Electron capture from hydrogen (n = 4) into C⁵⁺ (n = 17)

An electron in ℝ³ has H = −½Δ − 6/r_A − 1/r_B in atomic units, with A and B fixed R apart. In ξ = (r_A+r_B)/R and η = (r_B−r_A)/R, the level 19wσ of CH⁶⁺ has axial angular momentum m = 0, one node in ξ and 17 nodes in η, and 20xσ has one more in η (the names are those of the united atom). How close do their energies E come for 130 ≤ R ≤ 180?

Bounds are rounded outwards (lower ones down, upper ones up). Percentages and the tables' bounds on the gap come from the printed numbers.

A's n = 17 parabolic state with n₁ = 1, n₂ = 15 has E ≈ −0.06228 − 1/R − 119/(2R²) − 3564/R³, and B's n = 4 state with n₂ = 2 has E ≈ −1/32 − 6/R − 36/R² + 432/R³. To order 1/R these uncertified curves meet at 5/(287/9248) = 161, and with all their terms at 150. Their combinations have 15 + 2 = 17 or 18 nodes in η.

With E = −2p²/R², 2r_Ar_B(H−E) is the sum of X = −∂(ξ²−1)∂ + p²(ξ²−1) − 7Rξ on ξ > 1 and Y = −∂(1−η²)∂ + p²(1−η²) − 5Rη on |η| < 1. Both levels use X's second eigenvalue α, with Y's 18th or 19th β. Those never coincide, so 19wσ and 20xσ can't cross. As α + β grows with p and vanishes at a level, the level is above a trial energy exactly when α + β > 0 there. On Laguerre and Legendre series, X and Y are diagonal plus a sum of squares. Dropping the squares beyond a cut gives exact floors under α and β, and zeroing the coefficients beyond it gives ceilings.
At R = 147.35 and p = 28.33, 19wσ has α ≤ −919.8 and β ≤ 919.4, so α + β ≤ −0.4, and 20xσ has α ≥ −919.9 and β ≥ 920.1, so α + β ≥ 0.2. In Y, 802.6(1−η²) − 736.8η crests at η = −0.46 with the value 971.7, 52.4 above 19wσ's β ≈ 919.3, so the electron has to tunnel from B to A.

At 147.35, cuts at N Laguerre and L Legendre terms give:
N | L | 19wσ | 20xσ | apart by at least | time
3 | 32 | [−0.156, −0.070] | [−0.143, −0.066] | overlap | 30 ms
4 | 35 | [−0.111, −0.073] | [−0.097, −0.069] | overlap | 40 ms
5 | 38 | [−0.0902, −0.0739] | [−0.0841, −0.0717] | overlap | 40 ms
5 | 41 | [−0.0751, −0.0739] | [−0.0740, −0.0733] | overlap | 40 ms
5 | 45 | [−0.074062, −0.073990] | [−0.073949, −0.073882] | 0.000041 | 40 ms
6 | 49 | [−0.074001, −0.073999] | [−0.073894, −0.073892] | 0.000105 | 50 ms

From 130 to 180 the two trade places. The last column has each one's probability (uncertified) of being on B's side of the crest in Y's potential.
R | 19wσ | 20xσ | gap ≤ | on B
130 | [−0.0802, −0.0801] | [−0.0773, −0.0772] | 0.0030 | 0.96, 0.09
146 | [−0.07439, −0.07438] | [−0.07414, −0.07413] | 0.00026 | 0.92, 0.08
147 | [−0.07409, −0.07408] | [−0.07397, −0.07396] | 0.00013 | 0.68, 0.31
147.35 | [−0.0739999, −0.0739998] | [−0.0738924, −0.0738923] | 0.000108 | 0.44, 0.56
147.8 | [−0.07391, −0.07390] | [−0.07378, −0.07377] | 0.00014 | 0.17, 0.82
149 | [−0.07373, −0.07372] | [−0.07343, −0.07342] | 0.00031 | 0.02, 0.98
180 | [−0.0707, −0.0706] | [−0.0659, −0.0658] | 0.0049 | <0.01, >0.99

A table says nothing between its rows, but the product RE falls as R grows, by the virial theorem. So on a stretch [x, y] the gap is at least (y × 20xσ's floor at y − x × 19wσ's ceiling at x)/y. For instance,
on [169, 180], (169×0.0715 − 180×0.0659)/180 ≥ 0.00123;
on [161.2, 169], (161.2×0.0722 − 169×0.0682)/169 ≥ 0.000667;
on [156.3, 161.2], (156.3×0.0727 − 161.2×0.0701)/161.2 ≥ 0.000390;
on [147.4, 147.54], (147.4×0.073988 − 147.54×0.073847)/147.54 ≥ 7.07×10⁻⁵;
on [147.27, 147.4], (147.27×0.074018 − 147.4×0.073881)/147.4 ≥ 7.17×10⁻⁵;
on [147.13, 147.27], (147.13×0.074052 − 147.27×0.073911)/147.27 ≥ 7.06×10⁻⁵;
on [132.4, 138.3], (132.4×0.0792 − 138.3×0.0755)/138.3 ≥ 0.000321;
on [130, 132.4], (130×0.0801 − 132.4×0.0767)/132.4 ≥ 0.00194.
25 stretches prove a gap of at least 6.00×10⁻⁵, 48 stretches (2.9 s) prove 0.000100, and 93 stretches (5.5 s) prove 0.000106. So the least gap is in [0.000106, 0.000108], which fixes it to 1.9%; its top end is 0.35% of hydrogen's n = 4 binding energy.

The slopes of the two series differ by 5/R² − 47/R³ − 11989/R⁴ = 0.000191 at R = 147. With that, Landau–Zener theory (no bound) gives even odds of capture in one passage at the radial speed π(0.000108)²/(2 ln 2 × 0.000191) = 0.00014.